The zero-point energy of springs on a graph of five sites and five bonds

Each site has a position x and a momentum p = −i∂/∂x. Enclose the lowest eigenvalue E₀ of
  (a) 2H = Σ pᵢ² + 2x₁² + 2x₂² + 3x₃² + 2x₄² + 2x₅² + (x₁ − x₂)² + 3(x₂ − x₃)² + 3(x₂ − x₄)² + 3(x₃ − x₄)² + (x₄ − x₅)²
  (b) 2H = Σ pᵢ² + 3x₁² + 3x₂² + x₃² + 3x₄² + 3x₅² + 3(x₁ − x₂)² + 4(x₂ − x₃)² + 2(x₂ − x₄)² + 4(x₃ − x₄)² + 3(x₄ − x₅)²
  (c) 2H = Σ pᵢ² + x₁² + x₂² + x₃² + x₄² + x₅² + 2(x₁ − x₂)² + 2(x₂ − x₃)² + 2(x₂ − x₄)² + 2(x₃ − x₄)² + 2(x₄ − x₅)²

Bounds are rounded outwards (lower ones down, upper ones up), and the rounded matrix W has its diagonal lowered where the proof needs it. Percentages come from the rounded numbers as printed.

(a) The potential is xᵀKx/2, with K = [[3, −1, 0, 0, 0], [−1, 9, −3, −3, 0], [0, −3, 9, −3, 0], [0, −3, −3, 9, −1], [0, 0, 0, −1, 3]]. Dropping the springs gives E₀ ≥ 2√2 + √3/2 ≥ 3.6944, and a product of Gaussians gives E₀ ≤ ½Σ√Kᵢᵢ = 9/2 + √3 ≤ 6.2321. The exact answer is ½ tr √K, so let W be a rounded, symmetric √K. With A = ∇ + Wx and R = K − W², 2H = A†·A + ΣWᵢᵢ + xᵀRx. If R is diagonally dominant then R ⪰ 0, and ½ tr W is a lower bound. The energy of the state exp(−xᵀWx/2) exceeds that by ¼ tr(RW⁻¹), which is at most (tr R)/(4w) if W ⪰ w > 0.

Take W = [[1.6, −0.2, 0, 0, 0], [−0.2, 2.8, −0.6, −0.6, 0], [0, −0.6, 2.8, −0.6, 0], [0, −0.6, −0.6, 2.8, −0.2], [0, 0, 0, −0.2, 1.6]].
Then R = [[0.4, −0.12, −0.12, −0.12, 0], [−0.12, 0.4, 0, 0, −0.12], [−0.12, 0, 0.44, 0, −0.12], [−0.12, 0, 0, 0.4, −0.12], [0, −0.12, −0.12, −0.12, 0.4]], whose diagonal dominates by 0.04, 0.16, 0.2, 0.16, 0.04. So E₀ ≥ 5.8. Gershgorin's discs give w = 1.4, and E₀ ≤ 5.8 + 2.04/(4·1.4) = 863/140 ≤ 6.1643.

Take W = [[1.66, −0.22, −0.04, −0.04, 0], [−0.22, 2.84, −0.58, −0.58, −0.04], [−0.04, −0.58, 2.86, −0.58, −0.04], [−0.04, −0.58, −0.58, 2.84, −0.22], [0, −0.04, −0.04, −0.22, 1.66]].
Then R = [[0.1928, −0.0564, 0.03, 0.0292, −0.0192], [−0.0564, 0.2116, −0.0408, −0.0596, 0.0292], [0.03, −0.0408, 0.1444, −0.0408, 0.03], [0.0292, −0.0596, −0.0408, 0.2116, −0.0564], [−0.0192, 0.0292, 0.03, −0.0564, 0.1928]], whose diagonal dominates by 0.058, 0.0256, 0.0028, 0.0256, 0.058. So E₀ ≥ 5.93. Gershgorin's discs give w = 1.36, and E₀ ≤ 5.93 + 0.9532/(4·1.36) ≤ 6.1053.

Hence 5.93 ≤ E₀ ≤ 6.1053, a gap of 7.3% of the upper bound on what the springs add (6.1053 − 3.6944 = 2.4109). Numerically (uncertified) E₀ ≈ 6.0349, so the lower bound has 60% of the slack.

(b) Now K = [[6, −3, 0, 0, 0], [−3, 12, −4, −2, 0], [0, −4, 9, −4, 0], [0, −2, −4, 12, −3], [0, 0, 0, −3, 6]]. Without springs, E₀ ≥ 1/2 + 2√3 ≥ 3.9641, and a product of Gaussians gives E₀ ≤ ½Σ√Kᵢᵢ = 3/2 + 2√3 + √6 ≤ 7.4136.

Keeping only the diagonal and the bonds, take W = [[2.2, −0.5, 0, 0, 0], [−0.5, 3.2, −0.7, −0.4, 0], [0, −0.7, 2.6, −0.7, 0], [0, −0.4, −0.7, 3.2, −0.5], [0, 0, 0, −0.5, 2.2]].
Then R = [[0.91, −0.3, −0.35, −0.2, 0], [−0.3, 0.86, −0.22, 0.07, −0.2], [−0.35, −0.22, 1.26, −0.22, −0.35], [−0.2, 0.07, −0.22, 0.86, −0.3], [0, −0.2, −0.35, −0.3, 0.91]], whose diagonal dominates by 0.06, 0.07, 0.12, 0.07, 0.06. So E₀ ≥ 6.7. Gershgorin's discs give w = 1.2, and E₀ ≤ 6.7 + 4.8/(4·1.2) = 7.7, which does not improve on the earlier upper bound.

Take W = [[2.3, −0.55, −0.1, −0.05, 0], [−0.55, 3.25, −0.7, −0.4, −0.05], [−0.1, −0.7, 2.7, −0.7, −0.1], [−0.05, −0.4, −0.7, 3.25, −0.55], [0, −0.05, −0.1, −0.55, 2.3]].
Then R = [[0.395, −0.0375, 0.08, −0.0125, −0.065], [−0.0375, 0.4825, −0.175, 0.055, −0.0125], [0.08, −0.175, 0.71, −0.175, 0.08], [−0.0125, 0.055, −0.175, 0.4825, −0.0375], [−0.065, −0.0125, 0.08, −0.0375, 0.395]], whose diagonal dominates by 0.2, 0.2025, 0.2, 0.2025, 0.2. So E₀ ≥ 6.9. Gershgorin's discs give w = 1.1, and E₀ ≤ 6.9 + 2.465/(4·1.1) = 1313/176 ≤ 7.4603, which does not improve on the earlier upper bound.

Hence 6.9 ≤ E₀ ≤ 7.4136, a gap of 15% of the upper bound on what the springs add (7.4136 − 3.9641 = 3.4495). Numerically E₀ ≈ 7.1302, so the upper bound has 55% of the slack.

(c) Now K = [[3, −2, 0, 0, 0], [−2, 7, −2, −2, 0], [0, −2, 5, −2, 0], [0, −2, −2, 7, −2], [0, 0, 0, −2, 3]]. Without springs, E₀ ≥ 5/2 = 2.5, and a product of Gaussians gives E₀ ≤ ½Σ√Kᵢᵢ = √3 + √5/2 + √7 ≤ 5.4959.

Keeping only the diagonal and the bonds, take W = [[1.4, −0.5, 0, 0, 0], [−0.5, 2.3, −0.5, −0.5, 0], [0, −0.5, 1.9, −0.5, 0], [0, −0.5, −0.5, 2.3, −0.5], [0, 0, 0, −0.5, 1.4]].
Then R = [[0.79, −0.15, −0.25, −0.25, 0], [−0.15, 0.96, −0.15, 0.05, −0.25], [−0.25, −0.15, 0.89, −0.15, −0.25], [−0.25, 0.05, −0.15, 0.96, −0.15], [0, −0.25, −0.25, −0.15, 0.79]], whose diagonal dominates by 0.14, 0.36, 0.09, 0.36, 0.14. So E₀ ≥ 4.65. Gershgorin's discs give w = 0.8, and E₀ ≤ 4.65 + 4.39/(4·0.8) = 1927/320 ≤ 6.0219, which does not improve on the earlier upper bound.

Take W = [[1.62, −0.5, −0.08, −0.06, −0.02], [−0.5, 2.48, −0.48, −0.46, −0.06], [−0.08, −0.48, 2.06, −0.48, −0.08], [−0.06, −0.46, −0.48, 2.48, −0.5], [−0.02, −0.06, −0.08, −0.5, 1.62]].
Then R = [[0.1152, −0.0172, 0.024, −0.0324, −0.0016], [−0.0172, 0.154, −0.0864, −0.0088, −0.0324], [0.024, −0.0864, 0.2828, −0.0864, 0.024], [−0.0324, −0.0088, −0.0864, 0.154, −0.0172], [−0.0016, −0.0324, 0.024, −0.0172, 0.1152]], whose diagonal dominates by 0.04, 0.0092, 0.062, 0.0092, 0.04. So E₀ ≥ 5.13. Gershgorin's discs give w = 0.94, and E₀ ≤ 5.13 + 0.8212/(4·0.94) = 2011/376 ≤ 5.3485.

Hence 5.13 ≤ E₀ ≤ 5.3485, a gap of 7.7% of the upper bound on what the springs add (5.3485 − 2.5 = 2.8485). Numerically E₀ ≈ 5.2283, so the upper bound has 55% of the slack.